Weighted clusters for the mixed-spin (1/2, 1) Heisenberg model on the dice lattice

Spins 1/2 (A sites) and 1 (B sites) sit on the infinite dice lattice (the dual of the tiling 3.6.3.6). Its 2D cell has three sites (A, B1, B2), and B1(1,0) is B1 shifted by (1,0) cells. Each cell's six bonds are equivalent, with J = 1: A–B1, A–B1(1,0), A–B1(0,1), A–B2, A–B2(−1,0), A–B2(0,−1).
H = Σ J Sᵢ·Sⱼ counts each bond once, with ħ = 1. Bound the ground-state energy per site, e.

Bounds are rounded outwards (lower ones down, upper ones up), and a tiny safety margin can shift even round values. Gaps and percentages come from the printed numbers.

Let c be the mean of ⟨S·S⟩ over the bonds. Then e = 2c. Adding angular momenta shows 6c ≥ −7/2 on a six-arm star (A, B1, B2, B1(1,0), B1(0,1), B2(−1,0), B2(0,−1)). Multiplying by 1/3 gives e ≥ −1.1667.

Any state bounds e from above. These repeat a unit along the given cell vectors, perhaps with commuting or disjoint gates on top, so that interval arithmetic can evaluate them on the infinite lattice.
optimized unit | repeated by | e ≤
three unentangled spins | (1,0) (0,1) | −1 + 10⁻⁶
three spins with 6 commuting gates exp(−iθSᶻSᶻ), one a bond, in local axes | (1,0) (0,1) | −1.1420
one 11-site and one 10-site cluster | (3,−4) (1,1) | −1.0974
one 11-site and one 1-site cluster joined by three 3-site gates | (2,0) (0,2) | −1.1378

For Anderson's cluster bound, spread one cell's total coupling, 6 for c, over the matching terms in a cluster, to make an operator W. Averaged over its symmetry copies, ⟨W⟩ = 3e in the ground state, so e ≥ λ/3 for its lowest eigenvalue λ. The weights can be tuned, and other terms added with weights that cancel over equivalent places, since neither changes that average. These are six of 43 clusters tried with tuned weights, each the best trade-off of bound and simplicity in its size range, except V, picked as a weaker contrast:
I, A with two of its six neighbours: A, B2(−1,0), B2(0,−1)
II, A with four of its six neighbours: A, B2(−1,0), B2(0,−1), B1(1,0), B1(0,1)
III, A with its six neighbours: A, B1, B2, B1(1,0), B1(0,1), B2(−1,0), B2(0,−1)
IV, A with its six neighbours and two further sites: A, B1, B2(−1,0), B2(0,−1), B2, B1(1,0), B1(0,1), A(1,−1), A(−1,1)
V, B1 with its three neighbours and six further sites: B1, A, A(−1,0), A(0,−1), B2(−1,0), B2(0,−1), B2(−1,−1), A(1,−1), A(−1,1), A(−1,−1)
VI, a bond with its seven neighbours and two further sites: A, B1, B2, B2(−1,0), B2(0,−1), A(−1,0), A(0,−1), B1(1,0), B1(0,1), A(1,0), A(0,1)

The table has certified lower bounds on e, with the number of free weights in brackets. The gap is from a row's best bound to the best trial state's energy, relative to that energy's magnitude, 1.1420.
cluster | sites | bonds | equal weights | tuned weights | added pair terms | added four-site terms | gap | seconds
I | 3 | 2 | −1.5001 | none free | none free | not run | 31% | <0.1
II | 5 | 4 | −1.2501 | none free | none free | none free | 9.5% | <0.1
III | 7 | 6 | −1.1667 | none free | none free | none free | 2.2% | <0.1
IV | 9 | 10 | −1.2775 | −1.1667 (2) | −1.1667 (8) | −1.1667 (27) | 2.2% | 0.4
V | 10 | 12 | −1.4133 | −1.3163 (2) | −1.2997 (4) | −1.2996 (14) | 14% | 0.7
VI | 11 | 14 | −1.3152 | −1.1667 (3) | −1.1667 (12) | not run | 2.2% | 3
The 9 sites of IV beat the 10 of V by 0.1329.

Number the sites of III from 1 to 7. Equal weights put 1 for c on 1–2, 1–3, 1–4, 1–5, 1–6, 1–7. For total Sᶻ = 7/2, 9/2, 11/2, 13/2, W's lowest levels are −3.5000, −3.5000, −3.5000, 3.0000, and no other sector goes below the least of them. Interval Cholesky factorization proves W ≥ −3.5001, so e ≥ −1.1667.

No cluster here improves on the −1.1667 worked out above. So −1.1667 ≤ e ≤ −1.1420, which is 0.1420 to 0.1667 below the unentangled state's −1. Quantum Monte Carlo on 972 sites at temperature 1/20 gives an uncertified −1.1508 ± 0.0002, 64% of the way from the lower bound to the upper.